A one-dimensional cluster A₂BC with contact forces

The real line holds two bosons A of mass 3, one particle B of mass 1 and one particle C of mass 5. H = Σpᵢ²/2mᵢ + Σgᵢⱼδ(xᵢ − xⱼ) over six pairs (ħ = 1), where g(AA) = −1, g(AB) = −1, g(AC) = 0 and g(BC) = −1. Is A₂BC stable, and where is the bottom E of its spectrum?

Decimal bounds, including those on the margin of stability, are rounded outwards (lower ones down, upper ones up). Percentages come from the printed bounds.

A pair of reduced mass μ has the cusp exp(−κ|x|), with κ = −μg: κ(AA) = 1 × 3/2 = 3/2, κ(AB) = 1 × 3/4 = 3/4, κ(AC) = 0 × 15/8 = 0 and κ(BC) = 1 × 5/6 = 5/6. So A₂ is bound at −½ × 3/2 × 1 = −3/4, AB is bound at −½ × 3/4 × 1 = −3/8 and BC is bound at −½ × 5/6 × 1 = −5/12.

Hall–Post: the internal kinetic energy is the sum of the pairs' relative ones with weights (mᵢ + mⱼ)/12, and each weight divides that pair's energy. That gives E ≥ −(3/4)/(1/2) − 2 × (3/8)/(1/3) − (5/12)/(1/2) = −55/12 ≥ −4.5834.

Barta: E is at least the least Hψ/ψ of any positive ψ. The product ψ of the six cusps cancels every δ, and decays in each gap at the rate a = Σκ of the pairs spanning it. With vᵢ = −∂ᵢ ln ψ/mᵢ, the six orderings up to reflection have
ordering | a | v | Hψ/ψ = −Σ½mv² | probability
AABC | 9/4, 3/2, 5/6 | −3/4, 1/4, 2/3, 1/6 | −27/32 − 3/32 − 2/9 − 5/72 = −59/48 | 0.3750
AACB | 9/4, 3/2, 7/3 | −3/4, 1/4, −1/6, 7/3 | −27/32 − 3/32 − 5/72 − 49/18 = −179/48 | 0.1339
ABAC | 9/4, 37/12, 5/6 | −3/4, −5/6, 3/4, 1/6 | −27/32 − 25/72 − 27/32 − 5/72 = −101/48 | 0.1824
ABCA | 9/4, 37/12, 9/4 | −3/4, −5/6, 1/6, 3/4 | −27/32 − 25/72 − 5/72 − 27/32 = −101/48 | 0.0676
ACAB | 9/4, 37/12, 7/3 | −3/4, −1/6, 1/4, 7/3 | −27/32 − 5/72 − 3/32 − 49/18 = −179/48 | 0.0652
BAAC | 7/3, 37/12, 5/6 | −7/3, −1/4, 3/4, 1/6 | −49/18 − 3/32 − 27/32 − 5/72 = −179/48 | 0.1759
The least value, in AACB, ACAB and BAAC, proves E ≥ −179/48 ≥ −3.7292. The probabilities go as 1/Πa, and averaging with their unrounded values gives E ≤ −229/96 ≤ −2.3854.

The v need not be a gradient. Squaring ∂ᵢ + mᵢvᵢ proves E ≥ −max Σ½mv² whenever the separation speeds of two neighbours, before and after their exchange, add up to at least −2g: 2 for AA, 2 for AB, 0 for AC and 2 for BC. The optimum rounds to this, with v reversed and negated in mirror images.
ordering | v | Σ½mv²
AABC | −1.08, −0.08, 0.58, 0.57 | 2.73965
AACB | −0.73, 0.27, −0.11, 1.9 | 2.74395
ABAC | −1, −0.57, 0.77, 0.26 | 2.7208
ABCA | −0.96, −0.74, 0.26, 0.77 | 2.71455
ACAB | −0.63, −0.16, 0.22, 2 | 2.73195
BAAC | −1.91, −0.34, 0.66, 0.19 | 2.7411
In BAAC, for instance, BA has 1.57 + 0.43 = 2 with ABAC, AA has 2 × 1 = 2 and AC has −0.47 + 0.47 = 0 with BACA. Hence E ≥ −2.74395.

For an upper bound, let the rate in a gap depend freely on the two groups that it separates: a = 2.6 for A–ABC, 2 for B–A₂C, 1.6 for C–A₂B, 2.2 for A₂–BC and 3.3 for AB–AC.
ordering | probability | v | Σ½mv² | contacts Σga
AABC | 0.2338 | −13/15, 2/15, 0.6, 0.32 | 1.589 | −2.6 − 2.2 − 1.6 = −6.4
AACB | 0.1871 | −13/15, 2/15, 0.04, 2 | 3.157 | −2.6 − 2 = −4.6
ABAC | 0.1559 | −13/15, −0.7, 17/30, 0.32 | 2.109 | −2.6 − 3.3 = −5.9
ABCA | 0.0959 | −13/15, −0.7, 0.14, 13/15 | 2.547 | −2.6 − 3.3 = −5.9
ACAB | 0.1247 | −13/15, −0.14, 13/30, 2 | 3.457 | −2
BAAC | 0.2026 | −2, −13/30, 17/30, 0.32 | 3.019 | −2 − 3.3 = −5.3
The unrounded entries give E ≤ −2.5875, and sums of 3, 8 and 24 such functions, with identical particles told apart and then symmetrized, give −2.6131, −2.6265 and −2.6295 (0.58 s).

Against E ≤ −2.6295, relative gaps are 74% for Hall–Post, 42% for Barta and 4.0% for the unrounded v, whose bound is −2.7351 (9 ms). Uncertified, the optimum's multipliers (and the trial state) give probability 0.159 (0.212) to AABC, 0.242 (0.212) to BAAC and 0.240 (0.196) to AACB, the trial state's three likeliest orderings, while ⟨δ⟩ is 1.74 (1.76) for AA, 1.25 (1.20) for AB, 0.75 (0.92) for AC and 1.22 (1.11) for BC.

The same bound on the fragments gives thresholds of at least −1.9728 for C + A₂B, −7/6 for A₂ + BC, at least −0.9817 for A + ABC, at least −0.7501 for B + A₂C and −3/8 for AB + AC. So A₂BC is stable, by at least 0.6567, or about 25% of |E|.